Stretching zero-point energy of methoxyacetylene

Consider the 7 bonds of methoxyacetylene (SMILES C#COC), leaving out all other motion: 1 is C–O (1.434 Å, a = 2.06 Å⁻¹); 2 is C–O (1.298 Å, a = 2.16 Å⁻¹); 3 is C–C (1.212 Å, a = 1.87 Å⁻¹); 4 is C–H (1.097 Å, a = 1.92 Å⁻¹); 5 and 6 are C–H (1.102 Å, a = 1.95 Å⁻¹); 7 is C–H (1.072 Å, a = 1.87 Å⁻¹). With Δrᵢ a bond's extension and aᵢ its Morse parameter, let xᵢ = aᵢΔrᵢ ∈ ℝ, pᵢ = −i∂/∂xᵢ and yᵢ = 1 − exp(−xᵢ). Wilson's kinetic matrix and B3LYP/def2-SVP force constants, rounded and without couplings under 0.4%, give symmetric matrices g and f. In cm⁻¹, H = p·gp + y·fy, with

p·gp = 10.4p₁² + 11.5p₂² + 9.82p₃² + 66.8p₄² + 68.9(p₅² + p₆²) + 63.4p₇² − 4.2p₁p₂ − 3.1p₁p₄ − 4(p₁p₅ + p₁p₆) − 11p₂p₃ − 9.8p₃p₇ − 3.6(p₄p₅ + p₄p₆ + p₅p₆),
y·fy = 29700y₁² + 46600y₂² + 123000y₃² + 37400y₄² + 34800(y₅² + y₆²) + 46800y₇² + 3000y₁y₂ − 2300y₁y₃ + 1600y₁y₄ + 2300(y₁y₅ + y₁y₆) + 5700y₂y₃ − 620y₂y₇ − 1100y₃y₇ + 390y₅y₆.

Bound its lowest eigenvalue E. All claims are about this model, not about experiment.

Bounds, including any figure marked "at least", are rounded outwards (lower ones down, upper ones up); within lower bounds, ε and d·η/2 are rounded up, and the bonds' energies down. The percentages below come from the printed numbers.

Uncoupled, each bond would be a Morse oscillator with energy √(gᵢᵢfᵢᵢ) − gᵢᵢ/4, in all 553.170 + 729.177 + 1096.572 + 1563.907 + 2·1531.232 + 1706.683 = 8711.973. Since |2gᵢⱼpᵢpⱼ| ≤ ε(gᵢᵢpᵢ² + gⱼⱼpⱼ²) for ε = |gᵢⱼ|/√(gᵢᵢgⱼⱼ), and likewise for f, paying for the cross terms leaves the shares (0.598, 0.289, 0.285, 0.887, 0.871, 0.871, 0.803) of the gᵢᵢ and (0.842, 0.914, 0.934, 0.975, 0.958, 0.958, 0.985) of the fᵢᵢ. So E ≥ 392.81 + 375.4 + 566.32 + 1455.08 + 2·1399.45 + 1519.21 = 7107.72, and with one quantum in bond 2 the next level is at least 7853.55.

Completing a square with any vector field F(x) gives p·gp ≥ div F − F·g⁻¹F. Take F = N(y − η) for a matrix N with diagonal d, so that div F = Σdᵢ(1 − yᵢ), and put η = f⁻¹d/2. What remains is a quadratic form, and

E ≥ tr N − d·η/2 whenever f − Nᵀg⁻¹N ⪰ 0.

For N = diag(419.1, 391.5, 645.2, 1511.6, 1479.6, 1479.6, 1539.7) that matrix has the pivots 11600, 26400, 47500, 2900, 2190, 1240, 3.90, and E ≥ 7466.3 − 61.60. The choice N = √(gf) makes the matrix vanish. Its trace is half the sum of the harmonic frequencies 1007.1, 1235.4, 2277.1, 3031.5, 3128.3, 3188.8, 3493.6, which before their rounding is at least 8680.88. It has d = (545.37, 682.14, 1061.09, 1579.94, 1547.43, 1547.43, 1717.49) and η = (0.00674, 0.00696, 0.00430, 0.0210, 0.0219, 0.0219, 0.0184), whose unrounded values give d·η/2 ≤ 72.78.

From above, take the product of exp(−bᵢ(1 − mᵢ)xᵢ + bᵢyᵢ), with b = (53.44, 63.66, 111.9, 23.66, 22.47, 22.47, 27.17) and means ⟨y⟩ = m = (0.00689, 0.00748, 0.00444, 0.021, 0.0219, 0.0219, 0.0185). Its energy is 4319.55 (kinetic) + 4320.29 (variances) + 73.54 (m·fm). Ritz's method multiplies it by polynomials in y. Each distance below is to the best opposite bound, 8608.10 or 8608.41, relative to the anharmonic correction 72.78.

method | bound | distance | time
N diagonal | ≥ 7404.70 | 1650% | 40 ms
N on bonds that meet (25 entries) | ≥ 8567.2 | 57% | 50 ms
N full (49 entries) | ≥ 8608.10 | 0.43% | 30 ms
degree 0 (1 function) | ≤ 8713.4 | 145% | 50 ms
degree 2 (36 functions) | ≤ 8615.5 | 10% | 50 ms
degree 4 (330 functions) | ≤ 8608.93 | 1.1% | 70 ms
degree 6 (1716 functions) | ≤ 8608.45 | 0.48% | 100 ms
degree 8 (6435 functions) | ≤ 8608.41 | 0.43% | 500 ms

Temple's inequality cannot start, since 7853.55 is 755 below the trial energy. So 8608.10 ≤ E ≤ 8608.41 for methoxyacetylene, and the uncoupled value is too high by at least 100.

Forcing some entries of N to zero, and maximizing its trace again, shows what the 5 kinds of pair with the largest |NᵢⱼNⱼᵢ| are worth; the loss is the fall in the lower bound. Couplings are relative to the geometric mean of the diagonal, and the correlation of the y's is the Ritz state's.

pairs | bonds | in g | in f | correlation | loss
(2,3) | C–O, C–C | −0.518 | 0.038 | −0.295 | 450
(3,7) | C–C, C–H | −0.196 | −0.007 | −0.096 | 250
(1,2) | C–O, C–O | −0.192 | 0.040 | −0.126 | 81
(4,5) (4,6) | C–H, C–H | −0.027 | 0 | −0.013 | 58
(1,3) | C–O, C–C | 0 | −0.019 | −2×10⁻⁵ | 22

For other masses, recalculate the full N, and the Ritz value at degree 8 with b and m adapted to the new g. A deuteron on bond 4 makes g₄₄ = 35.99 and 8194.27 ≤ E ≤ 8194.58. A deuteron on bond 5 makes g₅₅ = 37.12 and 8202.52 ≤ E ≤ 8202.83. A deuteron on bond 7 makes g₇₇ = 34.18 and 8147.61 ≤ E ≤ 8147.94. In this model deuterium therefore prefers bond 7 (C–H), by at least 46 cm⁻¹.

Gaps and ratios use the printed bounds unless stated. Intermediate decimals and uncertified values are each rounded from full precision. The final lower bound is that of the full N, kept to eight decimals.